The saturation field of a Heisenberg magnet on a wheel with five spokes

Site i has spin sᵢ and spin vector Sᵢ (ħ = 1). When −BΣᵢ Sᵢᶻ is added, the fully polarized state is a ground state exactly when B ≥ B*. Enclose B* for
  (a) H = S₁·S₂ + S₁·S₅ + S₁·S₆ + S₂·S₃ + S₂·S₆ + S₃·S₄ + S₃·S₆ + S₄·S₅ + S₄·S₆ + S₅·S₆, with spin 2 on sites 1, 2, 3, 4 and 5; 1 on site 6
  (b) H = S₁·S₂ + S₁·S₅ + 2S₁·S₆ + 2S₂·S₃ + 2S₂·S₆ + 2S₃·S₄ + S₃·S₆ + S₄·S₅ + S₄·S₆ + S₅·S₆, with all spins 1/2
  (c) H = S₁·S₂ + S₁·S₅ + S₁·S₆ + S₂·S₃ + S₂·S₆ + S₃·S₄ + S₃·S₆ + S₄·S₅ + S₄·S₆ + S₅·S₆, with all spins 1
  (d) H = S₁·S₂ + S₁·S₅ + 2S₁·S₆ + S₂·S₃ + 2S₂·S₆ + S₃·S₄ + 2S₃·S₆ + S₄·S₅ + 2S₄·S₆ + 2S₅·S₆, with all spins 1/2

Bounds are rounded outwards (lower ones down, upper ones up). Percentages come from the rounded numbers as printed.

(a) Put nᵢ = sᵢ − Sᵢᶻ ≥ 0 and let J be the couplings. Counted from the polarized state, the energy is Σ Jnᵢnⱼ + Σ (B − Σⱼ Jsⱼ)nᵢ plus the transverse exchange. With |A|² = A†A, that exchange is the cross part of W/2, where
  W = (1/3)|3S₁⁺ + S₂⁺ + S₅⁺ + S₆⁺|² + (1/3)|S₂⁺ + 3S₃⁺ + S₄⁺ + S₆⁺|² + (1/3)|S₂⁺ + 2S₄⁺ + 2S₅⁺ + S₆⁺|² + (1/2)|2S₂⁺ − S₄⁺ − S₅⁺|² + (5/6)|S₄⁺ − S₅⁺|².
The rest of W is Σ κᵢSᵢ⁻Sᵢ⁺, and Sᵢ⁻Sᵢ⁺ = nᵢ(2sᵢ + 1 − nᵢ) ≤ 2sᵢnᵢ. Both W and Σ Jnᵢnⱼ are nonnegative and can be dropped. So no number of flips lowers the energy once B ≥ Σⱼ Jsⱼ + κᵢsᵢ at every site:
site | Σⱼ Jsⱼ | κᵢ | field
1 | 5 | 3 | 11
2 | 5 | 1/3 + 1/3 + 1/3 + 2 = 3 | 11
3 | 5 | 3 | 11
4 | 5 | 1/3 + 4/3 + 1/2 + 5/6 = 3 | 11
5 | 5 | 1/3 + 4/3 + 1/2 + 5/6 = 3 | 11
6 | 10 | 1/3 + 1/3 + 1/3 = 1 | 11
So B* ≤ 11.

One magnon, made by Σ uᵢSᵢ⁻, lowers the energy if B < Σ Jsᵢsⱼ(uᵢ − uⱼ)²/Σ sᵢuᵢ². With u = (−1, −1, −1, −1, −1, 8),
  B* ≥ [10·9²]/[10·1² + 8²] = 405/37 ≥ 10.9459.

Hence 10.9459 ≤ B* ≤ 11, a gap of 0.49% of the lower bound. Numerically (uncertified) B* ≈ 11.0000, so the lower bound has all of the slack.

(b) Now
  W = (1/4)|S₁⁺ + 4S₂⁺ + 2S₃⁺ + 2S₆⁺|² + (1/12)|−S₁⁺ + 6S₃⁺ + 4S₄⁺|² + (1/4)|3S₁⁺ + 2S₄⁺ + 2S₅⁺ + 2S₆⁺|² + (1/20)|−S₁⁺ + 10S₅⁺|² + (1/96)|−7S₁⁺ + 16S₄⁺|² + (297/160)|S₁⁺|².
It is enough that B reach these fields:
site | Σⱼ Jsⱼ | κᵢ | field
1 | 2 | 1/4 + 1/12 + 9/4 + 1/20 + 49/96 + 297/160 = 5 | 9/2
2 | 5/2 | 4 | 9/2
3 | 5/2 | 1 + 3 = 4 | 9/2
4 | 2 | 4/3 + 1 + 8/3 = 5 | 9/2
5 | 3/2 | 1 + 5 = 6 | 9/2
6 | 7/2 | 1 + 1 = 2 | 9/2
So B* ≤ 9/2.

With u = (−2, −4, 1, −2, −1, 7),
  B* ≥ [(1/4)·2² + (1/2)·1² + (3/4)·9² + (1/2)·5² + (1/2)·11² + (1/2)·3² + (1/4)·6² + (1/4)·8²]/[2² + (1/2)·4² + 1² + (1/2)·7²] = 659/150 ≥ 4.3933.

Hence 4.3933 ≤ B* ≤ 4.5, a gap of 2.4% of the lower bound. Numerically B* ≈ 4.4071, so the upper bound has 87% of the slack.

(c) Now
  W = (1/3)|3S₁⁺ + S₂⁺ + S₅⁺ + S₆⁺|² + (1/3)|S₂⁺ + 3S₃⁺ + S₄⁺ + S₆⁺|² + (1/3)|S₂⁺ + 2S₄⁺ + 2S₅⁺ + S₆⁺|² + (1/2)|2S₂⁺ − S₄⁺ − S₅⁺|² + (5/6)|S₄⁺ − S₅⁺|².
It is enough that B reach these fields:
site | Σⱼ Jsⱼ | κᵢ | field
1 | 3 | 3 | 6
2 | 3 | 1/3 + 1/3 + 1/3 + 2 = 3 | 6
3 | 3 | 3 | 6
4 | 3 | 1/3 + 4/3 + 1/2 + 5/6 = 3 | 6
5 | 3 | 1/3 + 4/3 + 1/2 + 5/6 = 3 | 6
6 | 5 | 1/3 + 1/3 + 1/3 = 1 | 6
So B* ≤ 6.

With u = (−1, −1, −1, −1, −1, 5),
  B* ≥ [5·6²]/[5·1² + 5²] = 6. The bounds meet, so B* = 6.

(d) Now
  W = (1/8)|8S₁⁺ + S₂⁺ + S₅⁺ + 2S₆⁺|² + (1/8)|S₂⁺ + 8S₃⁺ + S₄⁺ + 2S₆⁺|² + (1/16)|6S₂⁺ + 7S₄⁺ + 7S₅⁺ + 4S₆⁺|² + (11/8)|2S₂⁺ − S₄⁺ − S₅⁺|² + (55/16)|S₄⁺ − S₅⁺|².
It is enough that B reach these fields:
site | Σⱼ Jsⱼ | κᵢ | field
1 | 2 | 8 | 6
2 | 2 | 1/8 + 1/8 + 9/4 + 11/2 = 8 | 6
3 | 2 | 8 | 6
4 | 2 | 1/8 + 49/16 + 11/8 + 55/16 = 8 | 6
5 | 2 | 1/8 + 49/16 + 11/8 + 55/16 = 8 | 6
6 | 5 | 1/2 + 1/2 + 1 = 2 | 6
So B* ≤ 6.

With u = (−1, −1, −1, −1, −1, 5),
  B* ≥ [(5/2)·6²]/[(5/2)·1² + (1/2)·5²] = 6. The bounds meet, so B* = 6.